Ground-state conditions on ⟨ZZ⟩ for the transverse-field Ising ferromagnet on a six-coordinated trigonal net, J = (−1, −1, −1), h = 2.5

Spins 1/2 with Pauli matrices X, Y, Z sit on an infinite six-coordinated trigonal net. Its 3D cell has three sites (A1 to A3), and A3(0,0,−1) is A3 shifted by (0,0,−1) cells. Each cell's nine bonds form three symmetry classes:
class 1, J₁ = −1: A1–A2, A1–A3, A2–A3(0,0,−1) (making chains)
class 2, J₂ = −1: A1–A2(0,−1,0), A1–A3(1,0,0), A2–A3(1,1,0) (making triangles)
class 3, J₃ = −1: A1–A2(0,0,1), A1–A3(0,0,−1), A2–A3 (making chains)
H = Σ J ZᵢZⱼ − h Σ Xᵢ counts each bond once, with h = 2.5. Bound z₃, the mean of ⟨ZZ⟩ over the class-3 bonds, from both sides, for every periodic state that has the least energy per site, e.

Bounds and ranges are rounded outwards (lower ends down, upper ends up). Widths and percentages come from the printed numbers.

Let z₁, z₂, z₃ be the means of ⟨ZZ⟩ over each class and x that of ⟨X⟩ over the sites. Then e = −z₁ − z₂ − z₃ − 2.5 x. A ground state is stationary, ⟨[H, O]⟩ = 0 for any local O. It is also stable, ⟨P†[H, P]⟩ ≥ 0, as no local operator P can lower its energy (Bratteli–Kishimoto–Robinson). Both conditions are linear in the state, so they survive averaging over symmetries.

Call A1 site 0 and its neighbours A2, A3, A2(0,−1,0), A3(1,0,0), A2(0,0,1), A3(0,0,−1) sites 1 to 6. Then
  [H, Z₀]/2i = 2.5 Y₀
  [H, Y₀]/2i = −2.5 Z₀ + X₀Z₁ + X₀Z₂ + X₀Z₃ + X₀Z₄ + X₀Z₅ + X₀Z₆
For P = aZ₀ + ibY₀, stability reads a²(2.5 x) + 2ab(2.5) + b²(2.5 x + 2z₁ + 2z₂ + 2z₃) ≥ 0 for all real a and b. So x > 0 and, since |⟨ZZ⟩| ≤ 1, the determinant gives 2.5 x² + 6x ≥ 2.5. That alone proves x ≥ 0.362.
Stationarity of Y₀Z₁, with equivalent strings merged, is
  x + 2.5 ⟨Y₀Y₁⟩ − 2.5 z₁ + ⟨X₀Z₁Z₂⟩ + ⟨X₀Z₁Z₃⟩ + ⟨X₀Z₁Z₄⟩ + ⟨X₀Z₁Z₅⟩ + ⟨X₀Z₁Z₆⟩ = 0.

Any state bounds e from above. These repeat a unit along the given cell vectors, perhaps with commuting or disjoint gates on top, so that interval arithmetic can evaluate them on the infinite lattice.
optimized unit | repeated by | e ≤
three unentangled spins | (1,0,0) (0,1,0) (0,0,1) | −3.5208
three spins with 9 commuting gates exp(−iθSᶻSᶻ), one a bond, in local axes | (1,0,0) (0,1,0) (0,0,1) | −3.5254
one 15-site cluster | (1,2,0) (1,0,1) (0,1,2) | −3.5236
one 15-site cluster joined by five 3-site gates | (1,1,−1) (1,0,2) (0,1,2) | −3.5253

The matrix ⟨P†Q⟩ over any list of operators is positive semidefinite in every state. A ground state averaged over symmetries keeps its energy, so entries can be equated under translations and 6 point operations, and many vanish or coincide by spin symmetries and time reversal. Optimizing over the remaining entries, or moments, is a semidefinite program, whose dual certificate is verified in interval arithmetic. The list is centred on A1, with 1 included, and reach is the sum of an operator's sites' distances from the centre, in bonds. This positivity uses X, Y, Z to reach 2 (81); H's own bond strings to reach 4 (44); other Pauli strings on bonds to reach 2 (80). Stability uses X, Y, Z to reach 1 (21); bond strings to reach 1 (54). The equations come from those short products O of two listed operators whose commutator needs no new moment. Each row minimizes and maximizes z₃, and also e where no trial energy is assumed.
row | constraints | moments | equations | z₃ | width, of the possible 2 | e | seconds for z₃
1 | positivity, and e at most the unentangled state's | 1317 | 0 | 0.751 to 0.869 | 5.9% | ≥ −3.5338 | 3
2 | positivity, and e at most the best trial state's | 1317 | 0 | 0.765 to 0.860 | 4.8% | ≥ −3.5338 | 3
3 | positivity and stationarity, with no trial state | 1317 | 18 | −0.802 to 0.864 | 83% | −3.5333 to 2.7731 | 3
4 | row 3, and stability for P on one site | 1317 | 18 | −0.028 to 0.829 | 43% | −3.5333 to −2.5244 | 3
5 | row 3, and stability for sums of one-site operators | 1317 | 18 | 0.029 to 0.827 | 40% | −3.5333 to −2.6753 | 3
6 | row 5, with bond strings in those sums | 1495 | 51 | 0.091 to 0.823 | 37% | −3.5324 to −2.7747 | 7
7 | row 6 without stationarity | 1495 | 0 | 0.061 to 0.824 | 38% | −3.5331 to −2.7510 | 7
8 | row 6, and e at most the best trial state's | 1495 | 51 | 0.802 to 0.823 | 1.1% | ≥ −3.5324 | 5
9 | row 8 with longer lists | 3524 | 76 | 0.811 to 0.823 | 0.60% | ≥ −3.5293 | 64

A row inherits any bound of a row whose constraints it includes, where that is tighter than its own solve gave. Row 9 takes X, Y, Z to reach 3 (237); H's own bond strings to reach 5 (118) for positivity. The trial energy alone (row 2) leaves a window of 0.095, stability and stationarity alone (row 6) leave 0.732, and together (row 8) they leave 0.021. With no wavefunction at all, the conditions prove e ≤ −2.7747, which is weaker than even the unentangled state.

The rows' certificates aren't printed. Row 9 gives the best lower bound on e, and a trial state the best upper one. So −3.5293 ≤ e ≤ −3.5254, which is 0.0046 to 0.0085 below the unentangled state's −3.5208. Quantum Monte Carlo on 864 sites at temperature 1/10 gives an uncertified −3.5254 ± 0.0008.
The result is 0.811 ≤ z₃ ≤ 0.823, from row 9. The unentangled state has 0.826, which is ruled out, and the best trial state has 0.822. Row 8 also bounds other symmetry-averaged means:
mean | proved range
z₁ | 0.802 to 0.823
z₂ | 0.801 to 0.823
x | 0.424 to 0.445
ZZ on A1–A1(0,0,1) (2 steps apart) | 0.792 to 0.821
ZZ on A1–A2(−1,−1,0) (2 steps apart) | 0.792 to 0.821
ZZ on A1–A2(0,−1,1) (3 steps apart) | 0.781 to 0.828

At other fields, row 6 needs no trial state to give:
h | z₃ | e | width of e's range, relative to its lower end
1 | −0.204 to 0.973 | −3.0837 to −1.3361 | 57%
1.5 | −0.069 to 0.937 | −3.1890 to −1.8260 | 43%
2 | 0.027 to 0.888 | −3.3383 to −2.3025 | 31%
3 | 0.124 to 0.742 | −3.7726 to −3.2468 | 14%
3.5 | 0.134 to 0.646 | −4.0604 to −3.7211 | 8.4%
4.5 | 0.120 to 0.409 | −4.7822 to −4.6788 | 2.2%